Weighted cluster bounds for the attractive Hubbard model on the ladder with unequal legs at n = 1

Spin-½ electrons move on an infinite one-dimensional lattice with sites A and B in each cell. Each cell's bonds, with the far end's cell offset in brackets, are of three types:
  α (one leg): A–A(1), with t = 1
  β (the other leg): B–B(1), with t = 0.8
  γ (rungs): A–B, with t = 0.25
Each site has three bonds.

  H = −Σ_bonds t T_ij + Σ_sites (U/2) q_i²,

with T_ij = Σ_σ (c†_iσ c_jσ + h.c.) and q_i = n_i − 1. Here U = −6. There is n = 1 electron per site, and e is the ground-state energy per site. How well do clusters of 2 to 8 sites, and stars, bound e from below?

Bounds are rounded outwards (lower ones down, upper ones up), and levels are rounded down unless marked “about”. Unless stated otherwise, gaps and percentages come from the printed numbers.

Single bonds. Sharing each site's terms equally among its bonds writes H as a sum of two-site operators h.
  α, 1 per cell (1 = A, 2 = A): h = −T_12 − (q_1² + q_2²). With N = 0 to 4 electrons the lowest levels are −2, −2, −1 − √5 ≥ −3.2361, −2 and −2.
  β, 1 per cell (1 = B, 2 = B): h = −0.8 T_12 − (q_1² + q_2²). The levels are −2, −1.8, −1 − 0.2√89 ≥ −2.8868, −1.8 and −2.
  γ, 1 per cell (1 = A, 2 = B): h = −0.25 T_12 − (q_1² + q_2²). The levels are −2, −1.25, −1 − 0.5√5 ≥ −2.1181, −1.25 and −2.
The minima add, so e ≥ [−3.2361 − 2.8868 − 2.1181]/2 = −4.1205.

Stars. Give each site its own terms and half of each of its bonds. Its neighbours then enter through a single orbital 2, with hopping ½√(Σt²).
  A: Σt² = 2 × 1² + 0.25², so h = −√0.515625 T_12 − 3 q_1², with lowest levels −3, −1.5 − 0.125√177 ≥ −3.1631, −1.5 − 0.25√69 ≥ −3.5767, −1.5 − 0.125√177 ≥ −3.1631 and −3 for N = 0 to 4.
  B: Σt² = 2 × 0.8² + 0.25², so h = −√0.335625 T_12 − 3 q_1², with lowest levels −3, −3.1080, −1.5 − 0.05√1437 ≥ −3.3954, −3.1080 and −3 for N = 0 to 4.
So e ≥ [−3.5767 − 3.3954]/2 ≥ −3.4861.

Upper bounds come from trial states. Uncorrelated sites, filled at random so as to minimize just the on-site terms, have energy −3. A Hartree–Fock state in a doubled cell (densities that differ by up to 1.86 on equivalent sites) gives e ≤ −3.2755. Matrix-product states of bond dimension 16, 40 and 100 give e ≤ −3.3378, −3.3505 and −3.3529. A gap is the distance from a lower bound to −3.3529, relative to the energy −3 + 3.3529 = 0.3529 gained over the uncorrelated sites.

Anderson's clusters. Averaging a ground state over the lattice's symmetries keeps its energy and gives equivalent terms equal means. So if a cluster operator h has the same total coefficient, for each type of term, as one cell of H, then 2e = ⟨h⟩, which is at least the lowest level λ of h over all sectors of particle number and Sᶻ. Particle–hole symmetry makes a chemical potential unnecessary. A cluster's means refer to the lowest state of h, or to a mixture if there are several. Several clusters (I, II, …) may share h, and then their λ add. In equal sharing, each of them counts once for every symmetric copy that it has per cell. The table gives the lower bound on e when each total is shared equally, and when the shares are optimized. Sites are named by position, so B1 is site B of cell 1.
row | sites | shape | bonds | largest sector | equal weights | optimized | gap | seconds
(a) | A0 B0 A1; B0 B1 B2 | path; path | 1α 1γ; 2β | 9 | −3.8086 | −3.6954 | 97% | <0.1
(b) | A0 B0 A1 B1 | 4-ring | 1α 1β 2γ | 36 | −3.8481 | −3.8481 | 140% | <0.1
(c) | A0 B0 A1 B1 A2 | 4-ring, one dangling site | 2α 1β 2γ | 100 | −3.6592 | −3.6177 | 75% | <0.1
(d) | A0 B0 A1 B1 A2 B2 | two 4-rings | 2α 2β 3γ | 400 | −3.5285 | −3.4519 | 28% | 0.2
(e) | A0 B0 A1 B1 A2 B2 A3 | two 4-rings, one dangling site | 3α 2β 3γ | 1225 | −3.5135 | −3.4272 | 21% | 1
(f) | A0 B0 A1 B1 A2 B2 A3 B3 | three 4-rings | 3α 3β 4γ | 4900 | −3.5034 | −3.4099 | 16% | 7
With equal weights (b) loses to some smaller cluster. Optimized, (d) with 6 sites beats every equal-weight row.

Number the sites as listed, from 1. Row (a) has bonds α 13, γ 12 in I and β 12 23 in II. Its optimized weights round to
  h on I = −T_13 − 0.25 T_12 − 2.06 q_1² − 0.94 q_3².
  h on II = −0.8(T_12 + T_23)/2 − 0.45(q_1² + q_3²)/2 − 2.55 q_2².
With 0, 1, 2, … electrons the lowest levels are about −3.00, −3.06, −4.039, −4.037, −4.039, −3.06, −3.00 on I; −3.00, −2.91, −3.352, −3.19, −3.352, −2.91, −3.00 on II. The proved minima give e ≥ [−4.0389 − 3.3520]/2 ≥ −3.6955. Keeping more decimals of the minima gives −3.6954.

Row (c) has bonds α 13 35, β 24, γ 12 34. Its optimized weights round to
  h = −0.51 T_13 − 0.49 T_35 − 0.8 T_24 − 0.1 T_12 − 0.15 T_34 − 0.26 q_1² − 2.54 q_3² − 0.2 q_5² − 1.56 q_2² − 1.44 q_4².
The levels are about −6.00, −5.98, −6.71, −6.68, −7.235, −7.09, −7.235, −6.68, −6.71, −5.98, −6.00. The proved minimum gives e ≥ −7.2355/2 ≥ −3.6178. A separate certificate, not shown, has less rounded coefficients, and its own minimum over all particle numbers gives −3.6177.

Row (d) has bonds α 13 35, β 24 46, γ 12 34 56. Its optimized weights round to
  h = −(T_13 + T_35)/2 − 0.8(T_24 + T_46)/2 − 0.03(T_12 + T_56)/2 − 0.22 T_34 − 0.47(q_1² + q_5²)/2 − 2.53 q_3² − 0.46(q_2² + q_6²)/2 − 2.54 q_4².
The levels are about −6.00, −5.98, −6.55, −6.46, −6.899, −6.76, −6.904, −6.76, −6.899, −6.46, −6.55, −5.98, −6.00. The proved minimum gives e ≥ −6.9038/2 = −3.4519.

Row (e) has bonds α 13 35 57, β 24 46, γ 12 34 56. In its certificate, h is the sum over rows of the coefficient times the average of the operators.
operators | equal share | mean at equal shares (uncertified) | optimized coefficient, rounded
T_ij on α bonds, total −1:
  T_13 | 1/3 | 1.23 | −0.27
  T_35 | 1/3 | 0.65 | −0.5
  T_57 | 1/3 | 1.24 | −0.23
T_ij on β bonds, total −0.8:
  T_24 | 1/2 | 0.92 | −0.39
  T_46 | 1/2 | 0.94 | −0.41
T_ij on γ bonds, total −0.25:
  T_12 | 1/3 | 0.08 | −0.02
  T_34 | 1/3 | 0.05 | −0.16
  T_56 | 1/3 | 0.09 | −0.07
q_i² on A, total −3:
  q_1² | 1/4 | 0.87 | −0.14
  q_3² | 1/4 | 0.83 | −1.46
  q_5² | 1/4 | 0.83 | −1.35
  q_7² | 1/4 | 0.87 | −0.05
q_i² on B, total −3:
  q_2² | 1/3 | 0.91 | −0.19
  q_4² | 1/3 | 0.85 | −2.52
  q_6² | 1/3 | 0.91 | −0.29
The levels are about −6.00, −6.00, −6.43, −6.41, −6.78, −6.75, −6.855, −6.76, −6.855, −6.75, −6.78, −6.41, −6.43, −6.00, −6.00. The proved minimum gives e ≥ −6.8546/2 = −3.4273. A separate certificate with less rounded coefficients gives −3.4272. Equal weights let ⟨T_57⟩ exceed ⟨T_35⟩ by 0.59, and the optimum brings both to about 0.93.

Reweighting (e) gains 0.0863, or 54% of its gap at equal weights. By the unrounded bounds of separate runs, reweighting only q_i² gives 49% of that gain and only T_ij gives 13%.

The gap 0.0743 of (e) splits among the terms of H by the difference of their uncertified means:
term | coefficient per site | mean in the bound | in the best trial state | part of the gap
T_ij on α bonds | −0.5 | 0.92656 | 0.76412 | 0.0812
T_ij on β bonds | −0.4 | 0.84473 | 0.64733 | 0.0790
T_ij on γ bonds | −0.125 | 0.09018 | 0.08620 | 0.0005
q_i² on A | −1.5 | 0.85308 | 0.88311 | −0.0450
q_i² on B | −1.5 | 0.89007 | 0.91766 | −0.0414

Result: −3.4099 ≤ e ≤ −3.3529, a gap of 16%. The lower bound comes from row (f), by a separate certificate that is not shown. The best mean-field energy found, −3.2755, is too high by 0.0774 to 0.1344.